Confining the equilibrium size of ³Σg⁺ in two electrons on four charges 1/2 (line)

Two electrons move in the continuum around fixed point charges: X(1), X(2), X(3) and X(4) lie on a line in that order, with spacing R. In atomic units Ĥ = h₁ + h₂ + 1/r₁₂ + C/R, with h = −∇²/2 − (1/2)/r_X(1) − (1/2)/r_X(2) − (1/2)/r_X(3) − (1/2)/r_X(4). Here C/R is the centres' exact repulsion, so C is 3·(1/4)/1 + 2·(1/4)/2 + (1/4)/3 ≈ 1.083. The point group is D∞h, of whose rotations about the z axis only multiples of 45° are used to sort the states. E(R) is the lowest level in ³Σg⁺ (totally symmetric). Where is its minimum, with the shape held fixed?

Bounds are rounded outwards (lower ones down, upper ones up), C is rounded down in the bound for small R, and each chord's constant term comes from its rounded slope. Gaps and percentages come from the printed numbers, and the gaps are rounded up.

At each size, h is replaced by certified lower bounds on its levels, and 1/r₁₂ by the smaller (Q r₁₂ Q)⁻¹ on a set Q of orbital pairs. That is Bazley's lower bound on E, and it also gives a ρ below the next level. A normalized ψ of K correlated Gaussians gives the upper bound λ, with residual r = (Ĥ − λ)ψ. For a shift c that makes Ĥ + c positive, (Ĥ − E)(Ĥ − ρ)/(Ĥ + c) ≥ 0. This weighted form of Temple's inequality puts E within the gap μ(ρ + c)/(ρ − λ) of λ, for a certified μ ≥ ⟨r|(Ĥ + c)⁻¹|r⟩, rounded up far enough to cover the rounding of λ. An uncertified scan with a small basis locates the well and guides the choice of sizes. At R = 4.07, where ρ = −0.289 and c = 1.074:

K | λ | weighted gap
8 | −0.3437 | 0.00748·0.785/0.0547 ≤ 0.1074
16 | −0.3467 | 0.00219·0.785/0.0577 ≤ 0.0298
32 | −0.34761 | 0.000410·0.785/0.05861 ≤ 0.00550
64 | −0.347762 | 4.81×10⁻⁵·0.785/0.058762 ≤ 0.000643
128 | −0.3477792 | 4.53×10⁻⁶·0.785/0.0587792 ≤ 0.0000605
256 | −0.34778074 | 5.92×10⁻⁷·0.785/0.05878074 ≤ 0.00000791

The well's lowest upper bound is U = −0.34778074, at R = 4.07. Other sizes, each with its own c, can do with fewer Gaussians where they lie well above that:

R | Bazley | ρ | K | λ | weighted gap | best lower bound L | seconds
1 | −0.0957 | −0.061 | 8 | −0.0932 | 0.00298·1.986/0.0322 ≤ 0.1838 | −0.0957 | 17
2.3 | −0.3144 | −0.272 | 16 | −0.3105 | 0.00390·1.207/0.0385 ≤ 0.1223 | −0.3144 | 13
3.3 | −0.3457 | −0.291 | 128 | −0.3431809 | 5.91×10⁻⁶·0.861/0.0521809 ≤ 0.0000976 | −0.3432785 | 26
3.78 | −0.3487 | −0.293 | 256 | −0.3472475 | 8.39×10⁻⁷·0.821/0.0542475 ≤ 0.0000127 | −0.3472602 | 57
3.96 | −0.3491 | −0.290 | 256 | −0.34771100 | 6.12×10⁻⁷·0.797/0.05771100 ≤ 0.00000846 | −0.34771946 | 57
4.02 | −0.3493 | −0.290 | 256 | −0.34776736 | 5.33×10⁻⁷·0.801/0.05776736 ≤ 0.00000740 | −0.34777476 | 67
4.07 | −0.3491 | −0.289 | 256 | −0.34778074 | 5.92×10⁻⁷·0.785/0.05878074 ≤ 0.00000791 | −0.34778865 | 66
4.12 | −0.3495 | −0.289 | 256 | −0.34776545 | 6.24×10⁻⁷·0.789/0.05876545 ≤ 0.00000838 | −0.34777383 | 67
4.19 | −0.3489 | −0.295 | 256 | −0.34769894 | 6.48×10⁻⁷·0.767/0.05269894 ≤ 0.00000944 | −0.34770838 | 64
4.4 | −0.3486 | −0.291 | 128 | −0.3472202 | 4.28×10⁻⁶·0.763/0.0562202 ≤ 0.0000581 | −0.3472783 | 26
5 | −0.3450 | −0.275 | 64 | −0.344213 | 3.73×10⁻⁵·0.769/0.069213 ≤ 0.000415 | −0.344628 | 15
6.7 | −0.3317 | −0.265 | 16 | −0.3305 | 0.00115·0.754/0.0655 ≤ 0.0133 | −0.3317 | 15
12 | −0.2997 | −0.261 | 8 | −0.2979 | 0.00175·0.789/0.0369 ≤ 0.0375 | −0.2997 | 10

Scaling lengths by R turns R²Ĥ into a kinetic energy plus R times a fixed potential, so R²E is concave and lies above its chords. Between sizes a and b, R²(E − U) is therefore at least its own chord less |U|(R − a)(b − R). Give each size with L > U the reach w = R√((L − U)/|U|), rounded down. By Cauchy–Schwarz, E stays above U between two sizes whose reaches add up to more than the step between them:

R | L − U | w | w + next w, against the step
1 | 0.25208074 | 0.851 | 1.563 > 1.3
2.3 | 0.03338074 | 0.712 | 1.087 > 1
3.3 | 0.00450224 | 0.375 | 0.521 > 0.48
3.78 | 0.00052054 | 0.146 | 0.1985 > 0.18
3.96 | 0.00006128 | 0.0525 | 0.0691 > 0.06
4.02 | 0.00000598 | 0.0166 | —
4.07 | −0.00000791 | no reach | —
4.12 | 0.00000691 | 0.0183 | 0.0787 > 0.07
4.19 | 0.00007236 | 0.0604 | 0.2274 > 0.21
4.4 | 0.00050244 | 0.167 | 0.643 > 0.6
5 | 0.00315274 | 0.476 | 1.916 > 1.7
6.7 | 0.01608074 | 1.44 | 5.9 > 5.3
12 | 0.04808074 | 4.46 | —

For small R, uniting the centres and dropping the electrons' repulsion (1s 2s, charge 2) gives E ≥ −2.5 + 1.0833/R, which is at least −0.34 up to R = 0.5. Its reach there is 0.0747, and 0.9257 > 0.5 joins it to R = 1. Over R ≤ 12, then, E is lowest between R = 4.02 and 4.12 (±1.2%), which proves a local minimum. The chords there, rounded down to R²E ≥ 5.70858091 − 2.81809954R and 5.81138220 − 2.84335784R, keep E above −0.3477960 and −0.3477953, so that minimum is in [−0.3477960, −0.34778074]. Reaching R = 12 from there costs at least 0.04808074. The minimum is between 0.09778074 and 0.0977960 below separated centres with one 1s electron on a charge 1/2 and one 1s electron on another charge 1/2 (−1/8 − 1/8 = −0.25), a depth known to ±0.0078%. Other ways of breaking up, or of changing shape, may lie lower. Bazley's bounds alone first exceed U at R = 3.3 and 5, going outwards.